Temple and Schur bounds for Cr₄ as a cubane

All 4 sites are Cr³⁺ (s = 3/2). H = Σ J Sᵢ·Sⱼ over 6 bonds (model values, cm⁻¹):
J = 25 on 1–3
J = 24 on 2–3
J = 20 on 1–2, 1–4, 2–4, 3–4
Bound E(S), the lowest energy of total spin S, and find the ground state's spin.

Bounds are rounded outwards (lower ones down, upper ones up), and the terms of Schur's sum are rounded up. Errors and differences come from the printed numbers.

With S(…) summing spins, H is H₀ = 20 S₁·S₂ + 24 S(1,2)·S₃ + 20 S(1,2,3)·S₄ plus V = S₁·S₃. If S(1,2) and S(1,2,3) have spins a and b, H₀ has Kambe's levels ε = −2 a(a+1) + 2 b(b+1) + 10 S(S+1) − 157.5. Also S₁·S₃ ≥ −(3/2)×(3/2 + 1) = −3.75.

By Weyl, a sector's nth level is at least its nth ε − 3.75; ρ is this bound for n = 2. Its first Kambe state has ⟨H⟩ = η ≥ E, where each bond of V adds J × projection factors × the dot product of the groups it joins. V's squared elements w to other states follow from 6j symbols, and only nonzero ones are listed. Temple gives E ≥ η − Σw/(ρ − η) if η < ρ. The Schur complement gives E ≥ L if L < ρ and Σ w/(ε − 3.75 − L) ≤ η − L.

S = 0, 4 multiplets: (a, b) = (3, 3/2) at ε = −174, (2, 3/2) at −162, (1, 3/2) at −154, (0, 3/2) at −150.
  η = −174 + 1×(1/2)×(−6) = −177, and ρ = −165.75.
  To (2, 3/2) at −162: w = 63/80 = 0.7875
  Temple: E ≥ −177 − 0.7875/11.25 ≥ −177.0700.
  Schur: L = −177.0696 works, as 0.7875/11.3196 ≤ 0.06957 ≤ 0.0696.

S = 1, 9 multiplets: (a, b) = (3, 3/2) at ε = −154, (2, 1/2) at −148, (3, 5/2) at −144, (2, 3/2) at −142, …
  η = −154 + 1×(1/2)×(−6) = −157, and ρ = −151.75.
  To (2, 3/2) at −142: w = 63/80 = 0.7875
  Temple: E ≥ −157 − 0.7875/5.25 ≥ −157.1500.
  Schur: L = −157.0696 works, as 0.7875/11.3196 ≤ 0.06957 ≤ 0.0696.

Diagonalization certifies −177.058545 ≤ E(0) ≤ −177.058544. Errors from that upper end, relative to η − E ≈ −177 + 177.058544 = 0.058544, with Schur and Ritz keeping the lowest Kambe states exactly:
  Weyl: ≥ −177.75 (1181%)
  Temple: ≥ −177.0700 (20%)
  1 state: ≥ −177.0696 (19%), ≤ −177 (100%)
  2 states: ≥ −177.058619 (0.13%), ≤ −177.05808 (0.79%)
  3 states: ≥ −177.058545 (<0.01%), ≤ −177.058540 (<0.01%)
Second-order perturbation theory, −177 − 0.7875/12 ≈ −177.0656, is too low by 12% of η − E.

For other spins Weyl gives E(2) ≥ −117.75 from (3, 3/2), E(3) ≥ −57.75 from (3, 3/2), E(4) ≥ 32.25 from (3, 5/2), and no less for the rest. So S = 0 is lowest, by between −157.0696 + 177.058544 = 19.988944 and −157 + 177.058545 = 20.058545 cm⁻¹.